NH⁷⁺ at a bond length of 0.5, 4dπ state: a lower bound for an excited state, by cutting at its nodes

An electron moves around two fixed nuclei on the z axis: A, of charge 7, at z = −0.25, and B, of charge 1, at z = 0.25. Its distances are a from A and b from B. In atomic units, without the constant Coulomb energy between A and B,
  H = −∇²/2 + V, with V = −7/a − 1/b.
Use the prolate spheroidal coordinates λ = 2(a + b) and μ = 2(a − b), and let p = λ² − μ², so that λ ≥ 1, −1 ≤ μ ≤ 1 and V = 24μ/p − 32λ/p. The eigenfunctions with angular momentum 1 about the axis can be taken to be (x + iy) times a function of λ times a function of μ. E is the energy of the one with one node in λ and one node in μ, named here by its united-atom limit. Numerically, E ≈ −2.00878 (computed). The task is to prove E ≥ −2.01 without a basis set.

With the factor x + iy taken out, 0.125p(H + 2.01) acts as the sum of
  L = −(λ² − 1)∂²/∂λ² − 4λ∂/∂λ + 0.25125λ² − 4λ and
  M = −(1 − μ²)∂²/∂μ² + 4μ∂/∂μ + 3μ − 0.25125μ².
Let F be L's eigenvalue with one node, and G be M's with one node. If −2.01 is replaced by a higher energy, F + G falls, because p > 0, and it vanishes at E. So the claim is that F + G ≥ 0. Numerically F ≈ −3.97936 and G ≈ 3.98558, so the two lower bounds can afford to lose 0.00622 between them.

To bound an eigenvalue with n nodes, cut the range at any n points. Vanishing there is n conditions, so by the min–max principle the eigenvalue is at least the lowest of the pieces' own lowest eigenvalues, for functions that vanish at the cuts. Nothing is lost if the cuts are at the true nodes. By Barta's inequality, a piece's lowest eigenvalue is at least the infimum of w = Lφ/φ, or Mφ/φ, for any smooth φ that is positive inside it. Take φ to be exp(−S) times a factor that vanishes at the cuts, with separate coefficients in S on each piece. Each round works on one variable, and first tries moving its cuts, if any are free to move. If there are none, or that wins back too little of the loss, it adds a term instead. The terms to try are drawn at random from a short list, with some constants sized from the computed mean of λ on its outermost piece. They are judged by the total over the pieces, since moving the cuts can share out a gain. Optimized values are only computed. The losses come from the printed numbers, as does the final percentage, which is rounded up.

A hydrogen-like 4d orbital with this energy has its radial node at r ≈ 1.50. At that distance from the axis in the midplane, λ = √(1 + 16r²), so first cut at λ = 6.1.
On 1 ≤ λ ≤ 6.1, with φ = (6.1 − λ) exp(−αλ),
  w = −α²(λ² − 1) + (4α − 4)λ + 0.25125λ² − 2α(λ² − 1)/(6.1 − λ) + 4λ/(6.1 − λ).
The best choice is α ≈ 0.225, for which inf w ≈ −4.91.
On λ ≥ 6.1, with φ = (λ − 6.1) exp(−αλ),
  w = −α²(λ² − 1) + (4α − 4)λ + 0.25125λ² + 2α(λ² − 1)/(λ − 6.1) − 4λ/(λ − 6.1).
The best choice is α ≈ 0.409, for which inf w ≈ −4.64.

First cut μ at the node of the united atom's spherical harmonic, μ = 0.
On −1 ≤ μ ≤ 0, with φ = −μ exp(−αμ),
  w = 2α(1 − μ²)/μ + 4 − α²(1 − μ²) + (3 − 4α)μ − 0.25125μ².
The best choice is α ≈ 0.000, for which inf w ≈ 0.7.
On 0 ≤ μ ≤ 1, with φ = μ exp(−αμ),
  w = 2α(1 − μ²)/μ + 4 − α²(1 − μ²) + (3 − 4α)μ − 0.25125μ².
The best choice is α ≈ 0.221, for which inf w ≈ 5.6.

Round 1. The bounds lose 0.93 on F and 3.3 on G, so work on G. The lowest piece is −1 ≤ μ ≤ 0. A piece's level rises as it shrinks, so adjust the cut numerically, towards equal bounds. Rounded, the new cut is at μ = −0.23607, and inf w on the pieces is 3.98485 and 3.98479.

Round 2. The bounds lose 0.93 on F and 0.00079 on G, so work on F. An attempt to move the cut gains little. The piece whose bound is furthest below its own computed level is λ ≥ 6.1, where the best S is about 0.41λ, for which w is 12.36, −3.48, −4.41, 6.84 and 72.77 at λ = 6.4, 8.3, 12.1, 21.5 and 40. Try another term in S:
  term | inf w on each piece
  1/λ | −4.56, −3.92
  ln(10 + λ) | −4.38, −4.14
  λ³ | −4.59, −4.64
On the unbounded piece, λ² or λ³ would send w to −∞, so neither is ever used there, and the last entry in such a row is just the old bound.
Keep 1/λ, which has the highest total, so that S = αλ + β/λ.

Round 3. The bounds lose 0.58 on F and 0.00079 on G, so work on F. The lowest piece is 1 ≤ λ ≤ 6.1. A piece's level rises as it shrinks, so adjust the cut numerically, towards equal bounds. Rounded, the new cut is at λ = 5.95, and inf w on the pieces is −4.36 and −4.38.

Round 4. The bounds lose 0.40 on F and 0.00079 on G, so work on F. An attempt to move the cut gains little. The piece whose bound is furthest below its own computed level is 1 ≤ λ ≤ 5.95, where the best S is about 0.285λ + 0.64/λ, for which w is −3.85, −3.89, −4.36, −3.42 and 7.60 at λ = 1.2, 2.3, 3.5, 4.6 and 5.6. Try another term in S:
  term | inf w on each piece
  1/(1 + λ) | −3.970, −4.106
  1/(10 + λ) | −4.029, −4.080
  ln(10 + λ) | −4.054, −4.179
Keep 1/(1 + λ), which has the highest total, so that S = αλ + β/λ + γ/(1 + λ).

Round 5. The bounds lose 0.13 on F and 0.00079 on G, so work on F. The lowest piece is λ ≥ 5.95. A piece's level rises as it shrinks, so adjust the cut numerically, towards equal bounds. Rounded, the new cut is at λ = 5.984, and inf w on the pieces is −4.011 and −4.010.

Round 6. The bounds lose 0.032 on F and 0.00079 on G, so work on F. An attempt to move the cut gains little. The piece whose bound is furthest below its own computed level is 1 ≤ λ ≤ 5.984, where the best S is about 0.40305λ − 0.6/λ + 4.3/(1 + λ), for which w is −3.704, −3.998, −4.001, −3.955 and −2.566 at λ = 1.2, 2.3, 3.5, 4.6 and 5.6. Try another term in S:
  term | inf w on each piece
  ln(10 + λ) | −3.98278, −3.98645
  ln(1 + λ) | −3.97934, −3.98148
  ln(λ) | −3.97884, −3.98147
  λ³ | −3.99072, −4.00963
Keep ln(λ), which has the highest total, so that S = αλ + β/λ + γ/(1 + λ) + δ ln(λ).

The bounds are now about −3.98147 and 3.98479, whose sum is safely positive. So it is enough to prove F ≥ −3.983 and G ≥ 3.983. On each piece, try subsets of the terms, and keep the fewest that leave room for rounding. Round their coefficients one at a time, optimizing the rest again. With these rounded coefficients, each piece's inequality is one for a polynomial on an interval, and is proved by Bernstein subdivision:
  1 ≤ λ ≤ 5.984: φ = (5.984 − λ) exp(−S) with S = 0.4994λ − 0.23/λ − 0.97 ln(λ) gives w ≥ −3.983
  λ ≥ 5.984: φ = (λ − 5.984) exp(−S) with S = 0.50117λ − 0.28/λ − 0.988 ln(λ) gives w ≥ −3.983
  −1 ≤ μ ≤ −0.23607: φ = (−0.23607 − μ) exp(−S) with S = 0.5μ gives w ≥ 3.983
  −0.23607 ≤ μ ≤ 1: φ = (0.23607 + μ) exp(−S) with S = 0.5001μ gives w ≥ 3.983
Hence F + G ≥ 0, and E ≥ −2.01, which is within 0.061% of the computed E.